A moment hierarchy for spins 1 on a Möbius ladder with 12 rungs

All 24 sites have spin s = 1. H = Σ J Sᵢ·Sⱼ over 36 bonds:
J = 1 on the path 1–2–…–24, 1–13, 1–24, 2–14, 3–15, 4–16, 5–17, 6–18, 7–19, 8–20, 9–21, 10–22, 11–23, 12–24
It has 2.8×10¹¹ states and 48 site symmetries. Enclose its ground-state energy E₀.

Bounds are rounded outwards (lower ones down, upper ones up), and μ is rounded up. Gaps and percentages come from the printed bounds.

Luttinger–Tisza. The matrix J has det(x − J) = x²(x + 1)(x − 1)²(x − 2)²(x − 3)(x² − 2x − 2)²(x² + 2x − 1)²(x⁴ + 4x³ + 2x² − 4x − 2)². Its lowest eigenvalue is about −2.9319 (2-fold), so J + μ ⪰ 0 for μ = 2.932. Then H + ½Σ μSᵢ² is a sum of squares, and E₀ ≥ −½Σ μ s(s+1) = −½(24×2.932×2) ≥ −70.368. With s² instead, unentangled states have ⟨H⟩ ≥ −35.184.

Or split H into solvable pieces and their symmetry images, and add up the minima. S(A) sums the spins on the sites A:
  0.5 S₁·S(2,13,24) ≥ −0.5×1×(3 + 1) = −2 [24 images]
Pairs in several pieces get their full J: 2×0.5 = 1 on 1–2, 1–13 (and pairs equivalent by symmetry). So E₀ ≥ −24×2 = −48. Luttinger–Tisza's optimum would make 0.5 S₁·S(2,13,24) ≈ −2.93, below its minimum.

Singlets on 1–24, 2–14, 3–15, 4–16, 5–17, 6–18, 7–19, 8–20, 9–21, 10–22, 11–23, 12–13 give E₀ ≤ −12×2 = −24.

Matrix-product states of spin 0 keeping 10, 30, 100 and 300 multiplets (18 s) certify E₀ ≤ −44.395, −44.805, −44.835 and −44.835. From below, minimize ⟨H⟩ over moments that obey ⟨O†O⟩ ≥ 0 for O in a growing span of operators, and two commutator conditions that any ground state meets. Quadratics are Sᵢ·Sⱼ, Sᵢ×Sⱼ and the symmetric traceless tensors SᵢᵃSⱼᵇ (also with i = j). Gaps are relative to the best trial energy, −44.835:
  the identity and the 24 spins, which is Luttinger–Tisza with the best μ (12 moments, <0.1 s): E₀ ≥ −70.365, gap 57%
  + quadratics on the 36 bonds (105 moments, 0.1 s): E₀ ≥ −46.097, gap 2.8%
  + quadratics on 84 pairs within distance 2 (298 moments, 0.3 s): E₀ ≥ −45.730, gap 2.0%
  + quadratics on all 276 pairs (918 moments, 4 s): E₀ ≥ −45.482, gap 1.4%
  + ⟨[H, Sᵢ·Sⱼ×Sₖ]⟩ = 0 (918 moments, 3 s): E₀ ≥ −45.438, gap 1.3%
  + ⟨[O†, [H, O]]⟩ ≥ 0 (918 moments, 9 s): E₀ ≥ −45.309, gap 1.1%
  + Sᵢ(Sⱼ·Sₖ) and Sᵢ·Sⱼ×Sₖ on connected sites (1990 moments, 17 s): E₀ ≥ −45.011, gap 0.39%
So −1.8755 ≤ E₀/24 ≤ −1.8681. Entanglement gains at least −35.184 + 44.835 = 9.651, and the enclosure's width, 0.176, is 1.8% of that.

The quadratics gain 24.883 in reaching −45.482. That bound falls to −47.225 (7% of the gain lost) without Sᵢ·Sⱼ, falls to −54.631 (37% of the gain lost) without Sᵢ×Sⱼ and falls to −45.487 (under 1% of the gain lost) without the tensors.

Uncertified mean ⟨Sᵢ·Sⱼ⟩ in the last relaxation (trial state in brackets), for 204 of the 276 pairs:
  distance 1: −1.214 (−1.205) on 24 pairs like 1–2, −1.324 (−1.326) on 12 pairs like 1–13
  distance 2: 0.708 (0.696) on 24 pairs like 1–3, 0.895 (0.892) on 24 pairs like 1–12
  distance 3: −0.512 (−0.499) on 24 pairs like 1–4, −0.706 (−0.696) on 24 pairs like 1–11
  distance 4: 0.327 (0.314) on 24 pairs like 1–5
  distance 5: −0.164 (−0.157) on 24 pairs like 1–6
  distance 6: −0.001 (−0.001) on 24 pairs like 1–7
The pieces' gap of 7.1% arises as the trial state's unrounded correlations give 0.5 S₁·S(2,13,24) ≈ −1.87 against −2.

With ⟨H⟩ at most the trial energy, quadratics and commutators certify that in any ground state ⟨Sᵢ·Sⱼ⟩, averaged over the 24 pairs like 1–2, is in [−1.266, −1.164], below the unentangled limit −1. Likewise S(S+1) ≤ 3.8, so the total spin is at most 1.